Casimir inequalities for a spin-1 Heisenberg strip with three sites, one triangle and one pendant spin per cell

Each cell n ∈ ℤ has spins aₙ, bₙ and cₙ of length 1 (ħ = 1), and

H = Σₙ [aₙ·bₙ + 2 (aₙ·cₙ + cₙ·aₙ₊₁ + aₙ·aₙ₊₁)].

Bound the ground-state energy per cell, e, in exact rationals by adding angular momenta.

Bounds and percentage ranges are rounded outwards (lower ends down, upper ends up), but a fraction's decimal after ≈ is rounded to the nearest. The gap and percentages come from the printed bounds.

Averaged over n, let x = ⟨aₙ·bₙ⟩, y = ⟨aₙ·cₙ + cₙ·aₙ₊₁⟩/2 and z = ⟨aₙ·aₙ₊₁⟩, so that e = x + 4y + 2z. A block here is two groups of spins, with one coupling inside each and one between them. The pairs in a group of total length A add up to [A(A + 1) − Σs(s + 1)]/2, and groups of lengths A ≥ B have a scalar product in [−B(A + 1), AB]. A block's lowest level, averaged over its images under the lattice's symmetries, is a linear inequality on the means, and a linear program combines these.

Single bonds give x ≥ −2, y ≥ −2 and z ≥ −2, so e ≥ −2 − 8 − 4 = −14.

Blocks of three spins:
- (a₁ + c₁ + a₂)² ≥ 0 puts its three pairs' sum at or above (0 − 3×2)/2, so 2y + z ≥ −3 (the last optimum had −6).
Then e = x + 2(2y + z) ≥ −2 − 6 = −8. An optimal point is x = −2, y = −1, z = −1. Such blocks of four, five or six gain nothing in x, y and z alone.

Bring in the uncoupled p = ⟨bₙ·cₙ + cₙ·bₙ₊₁⟩/2 and q = ⟨aₙ·bₙ₊₁ + bₙ·aₙ₊₁⟩/2, which must cancel in the end:
- With b₁ + c₁ + a₂ of length 0, 1, 2 or 3, 2 a₁·(b₁ + c₁ + a₂) + b₁·c₁ + b₁·a₂ + c₁·a₂ is at least 0 − 3 = −3, −4 − 2 = −6, −6 + 0 = −6 or −8 + 3 = −5, so 2x + 3y + 2z + p + q ≥ −6.
- With c₁ + a₂ of length 0, 1 or 2, −b₁·(c₁ + a₂) + c₁·a₂ is at least 0 − 2 = −2, −1 − 1 = −2 or −2 + 1 = −1, so y − p − q ≥ −2.
Then e = (1/2)(2x + 3y + 2z + p + q) + (2y + z) + (1/2)(y − p − q) ≥ −3 − 3 − 1 = −7. An optimal point is x = −1, y = −1, z = −1, p = 1, q = 0.

All two-group blocks of up to six among seven consecutive spins (ordered a₁, b₁, c₁, a₂, …), with 13 unknowns, give e ≥ −37/6 ≈ −6.1667 from 8 inequalities, a separate certificate that is not printed. The uncoupled p and q were picked with hindsight, by trying subsets of the means in this program's certificate.

From above, take products of blocks in which two groups at full length are coupled to their least total spin. The projection theorem gives the moments, and a bond between blocks has their product. Periods of 1, 2 and 3 cells were searched.
- Single spins, repeated every cell: point a₁ up and b₁, c₁ down. Then x = −1, y = −1 and z = 1, so e ≤ −3.
- Pairs, repeated every cell: couple c₁ with a₂ to a singlet, so that ⟨c₁·a₂⟩ = −2; point b₁ up. Then x = 0, y = (−2 + 0)/2 = −1 and z = 0, so e ≤ −4.
- Up to five spins, repeated every cell: couple b₁ + c₁ (spin 2) with a₁ to total spin 1, pointing up, so that, for example, ⟨a₁·b₁⟩ = −3/2, ⟨bᶻ₁⟩ = 3/4 and ⟨aᶻ₁⟩ = −1/2. Then x = −3/2, y = (−3/8 − 3/2)/2 = −15/16 and z = 1/4, so e ≤ −19/4 = −4.75.

Numerically, locally translation-invariant density matrices on 7 spins certify e ≥ −5.546 (0.7 s for the best cluster tried), and a matrix-product state of bond dimension 32 certifies e ≤ −5.497 (1 s). The gap between the rational bounds −37/6 (from all two-group blocks) and −19/4 is 1.42, about 26% of |e| ≈ 5.497. By the numerical bounds, the rational lower bound's own error is 43 to 48% of that gap.

The matrix-product state has x = −1.293, y = −0.976, z = −0.150, p = 0.711 and q = 0.021 (uncertified). Its excess over −7 is the sum of each inequality's slack times its multiplier:

inequality | slack | multiplier | product
2x + 3y + 2z + p + q ≥ −6 | 0.918 | 1/2 | 0.459
2y + z ≥ −3 | 0.898 | 1 | 0.898
y − p − q ≥ −2 | 0.292 | 1/2 | 0.146

These products, from the rounded means, add up to 1.503.